Is the CCSD density matrix that of any state? BeAlH with Be–Al at 5.1 Å, (6e, 9o)

The model geometry is Cs, with these bond lengths in Å: Be–Al 2.54; Al–H 1.66. Angle: H–Al–Be 92°. From there Be–Al is set to 5.1 Å, the pieces moving rigidly. H is the Coulomb Hamiltonian of 6 electrons in the 9 natural orbitals of a ¹A′ CASSCF/cc-pVDZ solution, with 6 inner orbitals (5 a′, 1 a″) kept full. This finite model is defined by its integrals in double precision, and its lower bounds say nothing about the continuum.

Orbitals (Cs labels; main atomic weights):
1 (a′): σ(Al–H); H 1s 58%, Al 3p 23%
2 (a′): on Al; Al 3s 72%, Al 3p 25%
3 (a′): Be 2s
4 (a′): σ(Be–Al); Be 2p 55%, Al 3p 39%
5 (a″): π(Be–Al); Be 2p 77%, Al 3p 20%
6 (a′): Be 2p
7 (a″): π*(Be–Al); Al 3p 67%, Be 2p 23%, non-valence 10%
8 (a′): σ*(Be–Al); Al 3p 46%, Be 2p 46%
9 (a′): σ*(Al–H); Al 3p 45%, H 1s 38%

The determinant Φ with occupations |222000000⟩ lies at −257.0252 hartree. E is H's lowest singlet eigenvalue, in millihartree (mEh) from there, and −E will be called the correlation energy. Which positivity conditions do the CCSD moments break, and does that take the CCSD energy below E?

Energy bounds are rounded outwards (lower ones down, upper ones up), and the Hartree–Fock, MP2, CCSD and CCSD(T) energies towards E. The bounds' gaps, and the percentages that follow, come from the printed numbers.

⟨H⟩ is linear in the one- and two-electron density matrices (the moments), so its minimum under conditions that every state obeys is a lower bound, here certified in interval arithmetic. The minimizing moments are called the optimum. With annihilators a, occupations n = a†a and their total N, ⟨B†B⟩ ≥ 0 for any linear combination B of monomials aa (D), a†a† (Q) or a†a (G). For aaa (T1) or a†aa (T2), the three-electron terms cancel in ⟨B†B + BB†⟩ ≥ 0. The moments are spin-invariant, and obey the sum rules ⟨X(N − 6)⟩ = ⟨XS_z⟩ = 0 for X = 1 or a†a.

Full CI (1,316 ¹A′ functions) gives a state Ψ with the leading weights |222000000⟩ 0.835, |220002000⟩ 0.029, |220020000⟩ 0.018, |202000200⟩ 0.017, |220100010⟩ 0.014, |202100010⟩ 0.013. Ψ proves E ≤ −88.578 and is numerically exact, so a lower bound's gap to that is its own slack. MP2, CCSD (iterated from the CISD amplitudes) and CCSD(T) are floating-point values for the same H, on the restricted Hartree–Fock solution that Φ relaxes to. Its HOMO–LUMO gap is 0.39 hartree. In mEh from Φ, it lies at −0.024, MP2 at −45.765, CCSD at −88.462 and CCSD(T) at −88.517.

The CCSD moments are symmetrized matrix elements between its left (Λ) and right states. They obey the sum rules and give its energy, but since the two states differ, squares need not be positive. Like the optima, they are uncertified. In this selection, n with no arrow counts both spins, and S is an orbital's spin.
rounded mean of | Ψ | CCSD | DQG+T1+T2 | DQG
n₁ | 1.979 | 1.980 | 1.979 | 1.976
n₂ | 1.870 | 1.871 | 1.870 | 1.863
n₃ | 1.805 | 1.806 | 1.805 | 1.806
n₄ | 0.068 | 0.068 | 0.068 | 0.070
n₅ | 0.065 | 0.065 | 0.065 | 0.066
n₆ | 0.064 | 0.064 | 0.064 | 0.065
n₇ | 0.064 | 0.063 | 0.064 | 0.066
n₈ | 0.062 | 0.061 | 0.062 | 0.063
n₉ | 0.023 | 0.022 | 0.023 | 0.024
a†₆↑a†₆↓a₃↓a₃↑ | −0.168 | −0.167 | −0.168 | −0.168
a†₇↑a†₇↓a₂↓a₂↑ | −0.134 | −0.133 | −0.134 | −0.132
a†₅↑a†₅↓a₃↓a₃↑ | −0.134 | −0.134 | −0.134 | −0.131
S₄·S₈ | −0.022 | −0.022 | −0.022 | −0.017
S₅·S₇ | −0.016 | −0.016 | −0.016 | −0.015

An eigenvalue is the least value of a condition's mean square over B with coefficients of norm 1. For the CCSD moments:
condition | eigenvalue | its operator B
D | −0.00008 | 0.76 a₈↓a₈↑ + 0.40 a₇↓a₇↑ + 0.28 a₆↓a₆↑ + 0.24 a₅↓a₅↑ − 0.22 a₉↓a₉↑ + …
Q | −0.00008 | 0.85 a†₁↑a†₁↓ + 0.36 a†₁↑a†₂↓ − 0.36 a†₁↓a†₂↑ + …
G | −0.00021 | 0.42 a†₂↑a₈↑ + 0.42 a†₂↓a₈↓ + 0.36 a†₃↑a₈↑ + 0.36 a†₃↓a₈↓ + 0.32 a†₃↑a₄↑ + …
T1 | −0.00004 | 0.44 a₈↑a₂↓a₂↑ − 0.42 a₈↑a₂↑a₁↓ − 0.36 a₄↑a₂↓a₂↑ + 0.34 a₄↑a₂↑a₁↓ + 0.30 a₈↑a₂↓a₁↑ + …
T2 | −0.00092 | 0.45 n₃↓a₃↑ − 0.25 n₆↑a₃↑ − 0.25 n₆↓a₃↑ − 0.22 n₅↓a₃↑ − 0.22 n₅↑a₃↑ + …

CCSD violates D, for example on orbitals 3 [Be 2s], 4 [σ(Be–Al)] and 8 [σ*(Be–Al)]. Take B₁ = a₃↓a₃↑, B₂ = a₈↓a₄↑ and B₃ = a₈↓a₈↑.
rounded mean of | Ψ | CCSD
B₁†B₁ = n₃↑n₃↓ | 0.902409 | 0.902455
B₂†B₂ = n₄↑n₈↓ | 0.015639 | 0.015002
B₃†B₃ = n₈↑n₈↓ | 0.015602 | 0.014987
B₁†B₂ = a†₃↑a†₃↓a₈↓a₄↑ | −0.081947 | −0.081928
B₁†B₃ = a†₃↑a†₃↓a₈↓a₈↑ | −0.068781 | −0.068781
B₂†B₃ = n₈↓a†₄↑a₈↑ | −0.002365 | −0.002350
For B = 3B₁ + 19B₂ + 17B₃, the last column gives ⟨B†B⟩ = 9×0.902455 + 361×0.015002 + 289×0.014987 − 114×0.081928 − 102×0.068781 − 646×0.002350 = −0.004494, against 0.390928 in Ψ.

CCSD violates Q, for example on orbitals 1 [σ(Al–H)], 2 [on Al] and 9 [σ*(Al–H)]. Take B₁ = a†₉↑a†₉↓, B₂ = a†₂↑a†₂↓ and B₃ = a†₁↑a†₁↓.
rounded mean of | Ψ | CCSD
B₁†B₁ = (1−n₉↑)(1−n₉↓) = 1 − n₉↑ − n₉↓ + n₉↑n₉↓ | 0.988654 | 0.988750
B₂†B₂ = (1−n₂↑)(1−n₂↓) = 1 − n₂↑ − n₂↓ + n₂↑n₂↓ | 0.063906 | 0.063135
B₃†B₃ = (1−n₁↑)(1−n₁↓) = 1 − n₁↑ − n₁↓ + n₁↑n₁↓ | 0.009292 | 0.009190
B₁†B₂ = a₉↓a₉↑a†₂↑a†₂↓ = a†₂↑a†₂↓a₉↓a₉↑ | −0.020262 | −0.020248
B₁†B₃ = a₉↓a₉↑a†₁↑a†₁↓ = a†₁↑a†₁↓a₉↓a₉↑ | −0.095307 | −0.095234
B₂†B₃ = a₂↓a₂↑a†₁↑a†₁↓ = a†₁↑a†₁↓a₂↓a₂↑ | 0.002915 | 0.003405
For B = 3B₁ − B₂ + 31B₃, the last column gives ⟨B†B⟩ = 9×0.988750 + 0.063135 + 961×0.009190 + 6×0.020248 − 186×0.095234 − 62×0.003405 = −0.009671, against 0.105144 in Ψ.

CCSD violates G, for example on orbitals 1 [σ(Al–H)], 2 [on Al] and 9 [σ*(Al–H)]. Take B₁ = a†₉↑a₁↓, B₂ = a†₁↑a₉↓ and B₃ = a†₂↑a₉↓.
rounded mean of | Ψ | CCSD
B₁†B₁ = n₁↓(1−n₉↑) = n₁↓ − n₁↓n₉↑ | 0.988480 | 0.988516
B₂†B₂ = (1−n₁↑)n₉↓ = n₉↓ − n₁↑n₉↓ | 0.010039 | 0.009975
B₃†B₃ = (1−n₂↑)n₉↓ = n₉↓ − n₂↑n₉↓ | 0.001885 | 0.001258
B₁†B₂ = a†₁↓a₉↑a†₁↑a₉↓ = −a†₁↑a†₁↓a₉↓a₉↑ | 0.095307 | 0.095234
B₁†B₃ = a†₁↓a₉↑a†₂↑a₉↓ = a†₁↓a†₂↑a₉↓a₉↑ | −0.027588 | −0.027682
B₂†B₃ = −n₉↓a†₂↑a₁↑ | −0.003228 | −0.003337
For B = B₁ − 15B₂ − 19B₃, the last column gives ⟨B†B⟩ = 0.988516 + 225×0.009975 + 361×0.001258 − 30×0.095234 + 38×0.027682 − 570×0.003337 = −0.020165, against 0.276914 in Ψ.

The lower bounds L are:
conditions | L | gap over −E | seconds
DQ | −519.500 | 486% | 0.6
DQG | −89.885 | 1.5% | 0.8
DQG+T1 | −89.250 | 0.76% | 1.8
DQG+T1+T2 | −88.583 | 0.0056% | 15
Each comes with an identity ⟨H⟩ − L = a sum of squares, which holds for any moments that obey the sum rules. Split by condition, the certificates found give, in mEh:
certificate | moments | D | Q | G | T1 | T2 | rounding | ⟨H⟩ − L
DQ | Ψ | 407.774 | 23.146 | – | – | – | 0.002 | 430.922
DQ | CCSD | 408.067 | 22.970 | – | – | – | 0.001 | 431.038
DQG | Ψ | 0.288 | 0.194 | 0.825 | – | – | 0.000 | 1.307
DQG | CCSD | 0.284 | 0.275 | 0.864 | – | – | 0.000 | 1.423
DQG+T1 | Ψ | 0.128 | 0.045 | 0.320 | 0.178 | – | 0.001 | 0.672
DQG+T1 | CCSD | 0.124 | 0.099 | 0.359 | 0.206 | – | 0.000 | 0.788
DQG+T1+T2 | Ψ | 0.000 | 0.000 | 0.001 | 0.000 | 0.003 | 0.001 | 0.005
DQG+T1+T2 | CCSD | 0.011 | 0.010 | 0.010 | 0.000 | 0.090 | 0.000 | 0.121

CCSD is at least 0.116 mEh above E (about 0.13% of −E), although no state has its moments. CCSD(T) is at least 0.061 mEh above E (about 0.069% of −E). MP2 is at least 42.813 mEh above E (about 48% of −E).